Weighted Anderson clusters for the spin-(2, ½, ½, 2) Heisenberg tetramerized chain

Each cell n ∈ ℤ has spins aₙ, bₙ, cₙ and dₙ of lengths 2, ½, ½ and 2 (ħ = 1), and

H = Σₙ [aₙ·bₙ + bₙ·cₙ + cₙ·dₙ + 1.5 dₙ·aₙ₊₁].

Bound the ground-state energy per cell, e, by sharing each coupling among its copies in a finite cluster, equally and then optimally.

Gaps and percentage ranges come from the printed, rounded bounds, and the ranges are rounded outwards (lower ends down, upper ends up).

If the translates of K add up to H, then e is at least K's lowest level. All bounds are verified and rounded outwards. On the consecutive sites b₁, c₁, d₁, a₂, b₂ (written b₁…b₂), equal shares give

K = a₂·b₂ + b₁·c₁ + c₁·d₁ + (3/2) d₁·a₂.

The lowest sectors of K begin at −11.3744 for total spin ½ (6 multiplets), −10.051 for 3/2 (8), −7.571 for 5/2 (8) and −3.739 for 7/2 (7). So e ≥ −11.375.

On a₁…b₂, equal shares give

K = (1/2) (a₁·b₁ + a₂·b₂) + b₁·c₁ + c₁·d₁ + (3/2) d₁·a₂.

The lowest sectors of K begin at −10.438 for total spin ½ (16 multiplets), −11.354 for 3/2 (29), −10.778 for 5/2 (33) and −9.261 for 7/2 (28). So e ≥ −11.354.

The lowest multiplet has ⟨a₁·b₁⟩ = −1.42 and ⟨a₂·b₂⟩ = −1.36. To first order, moving part of a positive coupling to a copy with a higher mean raises the level. Optimizing and rounding gives

K = 0.3 a₁·b₁ + 0.7 a₂·b₂ + b₁·c₁ + c₁·d₁ + 1.5 d₁·a₂.

The lowest sectors of K begin at −10.242 for total spin ½, −11.349 for 3/2, −10.816 for 5/2 and −9.522 for 7/2. So e ≥ −11.349.

Matrix-product states of bond dimension χ give e ≤ −10.160 (χ = 2), −11.155 (χ = 4), −11.233 (χ = 8) and −11.278 (χ = 16 to 48). For 8 of the 16 clusters tried, picked by their results, the table has the lower bound with equal shares, that level's total spin, and the bound with optimized shares. A gap is the distance to −11.278 as a fraction of |e| ≈ 11.278.

cluster | spins | states | equal shares | total spin | gap | optimized | gap | time
b₁…b₂ | 5 | 200 | −11.375 | ½ | 0.86% | −11.375 | 0.86% | 0.03 s
c₁…c₂ | 5 | 200 | −11.375 | ½ | 0.86% | −11.375 | 0.86% | 0.03 s
a₁…a₂ | 5 | 500 | −11.481 | 2 | 1.8% | −11.481 | 1.8% | 0.02 s
d₁…d₂ | 5 | 500 | −11.481 | 2 | 1.8% | −11.481 | 1.8% | 0.02 s
b₁…c₂ | 6 | 400 | −11.349 | 0 | 0.63% | −11.349 | 0.63% | 0.02 s
c₁…a₃ | 7 | 5000 | −11.363 | ½ | 0.75% | −11.309 | 0.27% | 0.09 s
b₁…a₃ | 8 | 10000 | −11.395 | 0 | 1.0% | −11.309 | 0.27% | 0.2 s
b₁…b₃ | 9 | 20000 | −11.330 | ½ | 0.46% | −11.290 | 0.11% | 0.6 s

So −11.290 ≤ e ≤ −11.278. The lower bound comes from the row b₁…b₃, whose shares are listed below. Optimized, c₁…a₃ already beats the −11.330 of nine spins with equal shares. The cluster a₁…a₂, which cuts d₀·a₁ on the left and a₂·b₂ on the right, leaves an optimized gap of 0.203, which is 2.1 times the 0.097 of b₁…b₂, which cuts a₁·b₁ on the left and b₂·c₂ on the right.

On b₁…b₃, the rounded shares below, listed from left to right, prove e ≥ −11.290. At the optimum, some state of the lowest level gives all copies of a term one mean. The means are uncertified.

term | copies' means at equal shares | new shares | common mean at the optimum | trial state
aₙ·bₙ | −1.36, −1.44 | 0.93, 0.07 | −1.389 | −1.400
bₙ·cₙ | −0.35, −0.15 | 0.27, 0.73 | −0.174 | −0.143
cₙ·dₙ | −1.27, −1.40 | 0.54, 0.46 | −1.382 | −1.400
dₙ·aₙ₊₁ | −5.57, −5.55 | 1.12, 0.38 | −5.563 | −5.557

The classical energy is −8.25, so fluctuations deepen it by 36.7 to 36.9%. Linear spin-wave theory gives −11.0389, above [−11.290, −11.278].

With coupling J on dₙ·aₙ₊₁, the cluster a₁…b₂ has these rounded best shares. The upper bounds use χ ≤ 16.

J | equal-share bound | shares of aₙ·bₙ | e ≥ | e ≤
0.375 | −5.135 | 0.75, 0.25 | −5.126 | −5.099
0.75 | −7.184 | 0.6, 0.4 | −7.182 | −7.142
2.25 | −15.604 | 0.25, 0.75 | −15.574 | −15.476
3 | −19.918 | 0, 1 | −19.848 | −19.731